Exact dimer ground states of a spin-3/2 chain with one dimer per cell

Each cell n ∈ ℤ has spins aₙ and bₙ of length 3/2 (ħ = 1), in that order. With Tₙ = aₙ + bₙ,

H = D + λV, D = Σₙ 0.5 Tₙ², V = Σₙ [aₙ·Tₙ₊₁ + 2 aₙ₊₁·Tₙ].

Singlets on these dimers have energy 0. Bracket the range −λ₋ ≤ λ ≤ λ₊ in which no state is lower.

Bounds are rounded outwards (lower ones down, upper ones up), but values after ≈ are rounded to the nearest. Percentages come from the printed bounds.

If C is a spin, or a sum of spins, outside a dimer of total spin T, and has length at most ℓ, then −r T²/2 ≤ C·T ≤ ℓ T²/2, with r = 1 for ℓ = ½ and ℓ + 1 otherwise, the triplet being the worst case. H ≥ 0 as long as each dimer's term in D pays for its terms in λV.

For λ > 0, the terms of V, grouped by dimer, obey (aₙ₋₁ + aₙ₊₁)·Tₙ + aₙ₊₁·Tₙ ≥ −(4 + 5/2) Tₙ²/2, so λ₊ ≥ 2/13. H is also the sum of the translates of

(1/3) T₁² + (1/6) T₂² + λ[a₁·T₂ + 2 a₂·T₁],

which on a₁…b₂ first turns negative at |λ| = 0.3333 for total spin 0, 0.1646 for 1, 0.2303 for 2 and 0.3333 for 3 (and no sooner for any other), so λ₊ ≥ 0.164.

Any state with ⟨λV⟩ < 0 wins once |λ| > ⟨D⟩/|⟨V⟩|. Trial states that gained little or nothing are left out. As a product state that repeats every two cells, couple b₁ + a₃ (spin 3) with a₂ to total spin 3/2, pointing up, so that, for example, ⟨b₁·a₂⟩ = −3, ⟨bᶻ₁⟩ = 6/5 and ⟨aᶻ₂⟩ = −9/10; point b₂ down. Per cell this has ⟨D⟩ = 1029/200 and ⟨V⟩ = −309/25, so λ₊ ≤ 343/824 ≈ 0.4163. The best state of a finite run, with singlets elsewhere, gives λ₊ ≤ 0.3223 on a₁…b₂ (total spin 1) and 0.2568 on a₁…b₃ (1). Matrix-product states of bond dimension χ give λ₊ ≤ 1.2964/5.0957 ≤ 0.2545 (χ = 4), 0.8384/3.6353 ≤ 0.2307 (χ = 8), 0.4682/2.1161 ≤ 0.2213 (χ = 16) and 0.4395/1.9937 ≤ 0.2205 (χ = 32). The shares printed above for a₁…b₂ are rounded, so its optimized bound below is higher. Sharing each term among its copies in a cluster, equally or optimally, gives these lower bounds on λ₊:

best cluster tried of each length | equal shares | optimized | short of 0.2205 by | time
a₁…b₂ | 0.161 | 0.1649 | 25% | 0.04 s
a₁…a₃ | 0.152 | 0.174 | 21% | 0.08 s
a₁…b₃ | 0.171 | 0.197 | 11% | 0.5 s

So 0.197 ≤ λ₊ ≤ 0.2205. The lower bound comes from the row a₁…b₃, and the upper from the state with χ = 32, by separate certificates that are not printed.

For λ < 0, the terms of −V, grouped by dimer, obey −(aₙ₋₁ + aₙ₊₁)·Tₙ − aₙ₊₁·Tₙ ≥ −(3 + 3/2) Tₙ²/2, so λ₋ ≥ 2/9. H is also the sum of the translates of

(1/3) T₁² + (1/6) T₂² + λ[a₁·T₂ + 2 a₂·T₁],

which on a₁…b₂ first turns negative at |λ| = 0.2361 for total spin 1, 0.2790 for 2, 0.3232 for 3 and 0.3643 for 4 (and no sooner for any other), so λ₋ ≥ 0.236.

As a product state that repeats every cell, point a₁, b₁ up. Per cell this has ⟨D⟩ = 6 and ⟨V⟩ = 27/2, so λ₋ ≤ 4/9 ≈ 0.4444. Finite runs give λ₋ ≤ 0.3448 on a₁…b₃ (total spin 1). Matrix-product states give λ₋ ≤ 2.0101/6.1698 ≤ 0.3258 (χ = 4), 1.0422/3.5999 ≤ 0.2896 (χ = 8), 0.6833/2.4431 ≤ 0.2797 (χ = 16) and 0.6781/2.4281 ≤ 0.2793 (χ = 32). Clusters give these lower bounds on λ₋:

best cluster tried of each length | equal shares | optimized | short of 0.2793 by | time
a₁…b₂ | 0.223 | 0.236 | 16% | 0.04 s
a₁…a₃ | 0.217 | 0.240 | 14% | 0.08 s
a₁…b₃ | 0.229 | 0.263 | 5.8% | 0.6 s

So 0.263 ≤ λ₋ ≤ 0.2793. The lower bound comes from the row a₁…b₃, and the upper from the state with χ = 32, by separate certificates that are not printed.